7 repelling beads joined by 9 springs

Classical beads a to g move in three dimensions. Each of the springs ab, af, ag, bc, bg, cd, de, ef, eg has the energy r²/2, and each of the 21 pairs of beads adds 1/r², r being their distance. Springs can cross. Enclose the lowest energy E₀.

Bounds are rounded outwards (lower ones down, upper ones up), the best c down, and energies in other dimensions up. Gaps come from the printed bounds.

For any w > 0, 1/r² ≥ m(w) − wr²/2 with m = √(2w), and equality at w = 2/r⁴. Giving each pair a weight w leaves Σ m(w) plus a quadratic form in the positions, with the matrix Ω = L − L(w), where L is the springs' graph Laplacian and L(w) that of the weights. So Ω ⪰ 0 proves E₀ ≥ Σ m(w).

Equal weights. The degrees are 3, 3, 2, 2, 3, 2, 3, and det(λ − L) = λ(λ² − 6λ + 7)(λ⁴ − 12λ³ + 50λ² − 84λ + 46). Its lowest nonzero root, 1.0681, must cover the eigenvalue 7w of L(w), so w = 0.1525 (rounded down) and E₀ ≥ 11.59.

Paths. There are 9, 10, 2 pairs at graph distances D = 1, 2, 3. Try w = c/D⁴. By Cauchy–Schwarz a pair's r² is at most D times the sum of r² along a shortest path, so it loads each spring there by c/D³, shared equally among such paths. The loads, divided by c, are
de: 1 + 3/8 + (7/6)/27 = 1.4182
bc: 1 + 3/8 + (5/6)/27 = 1.4059
eg: 1 + 3/8 + (1/3)/27 = 1.3873
ab af cd ef: 1 + 2/8 + (5/6)/27 = 1.2809
bg: 1 + 2/8 = 1.25
ag: 1 + 1/8 + (1/3)/27 = 1.1373
Loads up to 1 keep Ω ⪰ 0, so c ≈ 0.7051. The unrounded c gives m ≈ 1.1875, 0.2969, 0.1319 and E₀ ≥ 13.92. Testing Ω directly allows c = 0.7924, for 14.75.

Free weights. E is convex in the Gram matrix of the beads, so its minimum in 6 dimensions is easy to find, and its unrounded distances give the best w, here rounded down.
pairs | D | r | w | m
ab | 1 | 1.317 | 0.663 | 1.1515
af | 1 | 1.324 | 0.649 | 1.1393
ag | 1 | 1.216 | 0.914 | 1.3520
bc | 1 | 1.355 | 0.593 | 1.0890
bg | 1 | 1.258 | 0.799 | 1.2641
cd | 1 | 1.312 | 0.673 | 1.1602
de | 1 | 1.361 | 0.582 | 1.0789
ef | 1 | 1.333 | 0.634 | 1.1261
eg | 1 | 1.350 | 0.602 | 1.0973
ac | 2 | 2.430 | 0.0573 | 0.3385
ae | 2 | 1.850 | 0.17 | 0.5831
bd | 2 | 2.115 | 0.0999 | 0.4470
be | 2 | 2.037 | 0.116 | 0.4817
bf | 2 | 2.298 | 0.0716 | 0.3784
ce | 2 | 2.136 | 0.096 | 0.4382
cg | 2 | 2.073 | 0.108 | 0.4648
df | 2 | 2.482 | 0.0527 | 0.3247
dg | 2 | 2.096 | 0.103 | 0.4539
fg | 2 | 1.743 | 0.216 | 0.6573
ad | 3 | 2.641 | 0.0411 | 0.2867
cf | 3 | 2.902 | 0.0281 | 0.2371
Ω has the diagonal 0.506, 0.658, 0.445, 0.448, 0.8, 0.349, 0.258, and exact elimination finds only the positive pivots 0.506, 0.433, 0.124, 0.005, 0.009, 0.002. So E₀ ≥ 15.549. Weights of 14 digits (<0.01 s) give 15.559633, and with the best of 150 descents in 3D,
15.559633 ≤ E₀ ≤ 15.559634.

Relative to the upper bound, the gap is 26% with equal weights, 11% with paths, 5.2% with the best c and under 0.0001% with free weights. The relaxed optimum spans 3 dimensions (numerically), with Σx² = 6.25, 3.78, 0.927 along its principal axes. The best energies found in 1D (22.9156) and in 2D (15.8334) obey the same bound.